A particle in a polyiamond of 40 triangles

▼A ▲B ▼C ▲D ▼E ▲F ·· ▲G
·· ▼H ▲I ▼J ▲K ▼L ▲M ▼N
·· ▲O ▼P ▲Q ▼R ▲S ▼T ▲U
·· ▼V ▲W ▼X ▲Y ▼Z ▲a ▼b
▼c ▲d ▼e ▲f ▼g ▲h ▼i ··
▲j ▼k ▲l ▼m ▲n ·· ·· ··

These equilateral triangles of side 1 are joined along their common edges. Bound the lowest eigenvalue λ₁ of the continuum −∇² with hard walls. How much must be known about the higher levels?

Bounds are rounded outwards (lower ones down, upper ones up), and the tabulated levels μ are rounded down and Ritz values up. Gaps come from the printed bounds.

The area is 10√3, so Faber–Krahn gives λ₁ ≥ 1.048. Along the three lattice directions, chord lengths ℓ are at most (6, 5, 4) in K, Q, R, S, X, Y, Z and g; (6, 4, 4) in L, M, T, W, e and f; (5, 4, 4) in I, J and P. Each chord costs at least π²/ℓ², |∇ψ|² is 2/3 of the three squared derivatives' sum, and no triangle, listed or not, has a smaller Σ1/ℓ² than the first, so λ₁ ≥ (2π²/3)(1/36 + 1/25 + 1/16) ≥ 0.8571.

Crouzeix–Raviart functions are linear on each triangle and match only at edge midpoints. Their lowest level μ obeys μu = 16u − 4s, where s sums u over the other edges of an edge's two triangles. By Collatz–Wielandt, the largest s/u for any positive u on the 49 inner edges bounds μ from below:

edge | u | s | s/u ≤
AB | 8 | 13 + 16 = 29 | 3.625
BC | 13 | 8 + 16 + 23 = 47 | 3.616
BH | 16 | 8 + 13 + 36 = 57 | 3.563
CD | 23 | 13 + 24 + 47 = 84 | 3.653
DE | 24 | 23 + 47 + 17 = 87 | 3.625
DJ | 47 | 23 + 24 + 57 + 69 = 173 | 3.681
EF | 17 | 24 + 36 = 60 | 3.530
FL | 36 | 17 + 65 + 50 = 132 | 3.667
GN | 9 | 31 | 3.445
HI | 36 | 16 + 57 + 57 = 130 | 3.612
IJ | 57 | 47 + 36 + 57 + 69 = 209 | 3.667
IP | 57 | 36 + 57 + 42 + 75 = 210 | 3.685
JK | 69 | 47 + 57 + 65 + 85 = 254 | 3.682
KL | 65 | 36 + 69 + 85 + 50 = 240 | 3.693
KR | 85 | 69 + 65 + 91 + 89 = 314 | 3.695
LM | 50 | 36 + 65 + 31 + 52 = 184 | 3.680
MN | 31 | 9 + 50 + 52 = 111 | 3.581
MT | 52 | 50 + 31 + 71 + 39 = 191 | 3.674
OP | 42 | 57 + 23 + 75 = 155 | 3.691
OV | 23 | 42 + 41 = 83 | 3.609
PQ | 75 | 57 + 42 + 91 + 87 = 277 | 3.694
QR | 91 | 85 + 75 + 87 + 89 = 336 | 3.693
QX | 87 | 75 + 91 + 72 + 83 = 321 | 3.690
RS | 89 | 85 + 91 + 71 + 81 = 328 | 3.686
ST | 71 | 52 + 89 + 81 + 39 = 261 | 3.677
SZ | 81 | 89 + 71 + 79 + 59 = 298 | 3.680
TU | 39 | 52 + 71 + 19 = 142 | 3.642
Ub | 19 | 39 + 29 = 68 | 3.579
VW | 41 | 23 + 72 + 55 = 150 | 3.659
WX | 72 | 87 + 41 + 55 + 83 = 266 | 3.695
We | 55 | 41 + 72 + 39 + 50 = 202 | 3.673
XY | 83 | 87 + 72 + 79 + 69 = 307 | 3.699
YZ | 79 | 81 + 83 + 69 + 59 = 292 | 3.697
Yg | 69 | 83 + 79 + 53 + 39 = 254 | 3.682
Za | 59 | 81 + 79 + 29 + 29 = 218 | 3.695
ab | 29 | 19 + 59 + 29 = 107 | 3.690
ai | 29 | 59 + 29 + 19 = 107 | 3.690
cd | 17 | 39 + 22 = 61 | 3.589
de | 39 | 55 + 17 + 22 + 50 = 144 | 3.693
dk | 22 | 17 + 39 + 10 + 14 = 80 | 3.637
ef | 50 | 55 + 39 + 53 + 37 = 184 | 3.680
fg | 53 | 69 + 50 + 37 + 39 = 195 | 3.680
fm | 37 | 50 + 53 + 18 + 15 = 136 | 3.676
gh | 39 | 69 + 53 + 19 = 141 | 3.616
hi | 19 | 29 + 39 = 68 | 3.579
jk | 10 | 22 + 14 = 36 | 3.600
kl | 14 | 22 + 10 + 18 = 50 | 3.572
lm | 18 | 37 + 14 + 15 = 66 | 3.667
mn | 15 | 37 + 18 = 55 | 3.667

So μ ≥ 16 − 4×307/83 = 100/83, from XY. Liu's bound 1/λ₁ ≤ 1/μ + (0.1893h)² allows for what such functions miss on triangles of side h. With h = 1 it gives λ₁ ≥ 1.154. From above, take a continuous piecewise linear ψ with these values on the lattice with h = 1/2, where dots lie on the wall:

 ·   ·   ·   ·   ·   ·   ·       ·
   ·   1   3   4   5   4   ·   ·   ·
     ·   3   7   9   9   6   ·   1   ·
       ·   6  11  14  13   8   3   ·
         ·  10  16  17  14   9   ·
       ·   8  15  19  18  14   7   ·
     ·   5  12  17  19  17  11   4   ·
       ·   7  13  17  16  12   6   ·
 ·   ·   ·   8  12  13  11   6   ·
   ·   1   4   7   8   6   4   ·
     ·   2   4   4   ·   ·   ·
   ·   1   2   2   1   ·
 ·   ·   ·   ·   ·   ·   ·

With Σψ² = 6010 and Σψψ′ = 16389 over neighbouring pairs, λ₁ ≤ 32(18030 − 16389)/(18030 + 16389) ≤ 1.526. On finer meshes, the same two methods give:

h | edges | μ | lower | upper | gap/upper | time
1/2 | 218 | 1.369 | 1.352 | 1.515 | 11% | 20 ms
1/4 | 916 | 1.406 | 1.401 | 1.460 | 4.0% | 20 ms
1/8 | 3752 | 1.4205 | 1.419 | 1.441 | 1.5% | 70 ms
1/16 | 15184 | 1.42619 | 1.4259 | 1.4343 | 0.59% | 1.1 s (also bounding λ₂ to λ₅)

The finest mesh also proves λ₂ ≥ ρ = 2.9. For a normalized trial state u of energy Λ < ρ and a field σ with div σ = −Λu, let η² = ∫|σ − ∇u|². Lehmann–Goerisch gives 1/λ₁ ≤ 1/Λ + ρη²/(Λ²(ρ − Λ)).

degree | triangles | η² | lower | upper Λ | gap/upper | time
2 | 160 | 0.015 | 1.411 | 1.441 | 2.1% | 10 ms
4 | 160 | 0.00374 | 1.4250 | 1.4324 | 0.52% | 20 ms
2 | 288, graded | 0.00212 | 1.4277 | 1.43194 | 0.30% | 20 ms
4 | 416, graded | 1.8×10⁻⁵ | 1.430037 | 1.430073 | 0.0025% | 60 ms

Keep degree 4 without grading, whose lowest Ritz values are 1.4324, 2.929, 3.894 and 4.929. With n states, ρ must bound level n + 1 and exceed the n-th of these.

n | source of ρ | ρ | λ₁ ≥ | gap/1.4324
1 | two equal discs (Krahn–Szegő) | 2.09 | 1.420 | 0.87%
1 | h = 1/2 | 2.67 | 1.4243 | 0.57%
1 | h = 1/4 | 2.83 | 1.4248 | 0.53%
1 | h = 1/16 | 2.90 | 1.4250 | 0.52%
2 | h = 1/16 | 3.87 | 1.4264 | 0.42%
4 | h = 1/16 | 5.67 | 1.4273 | 0.36%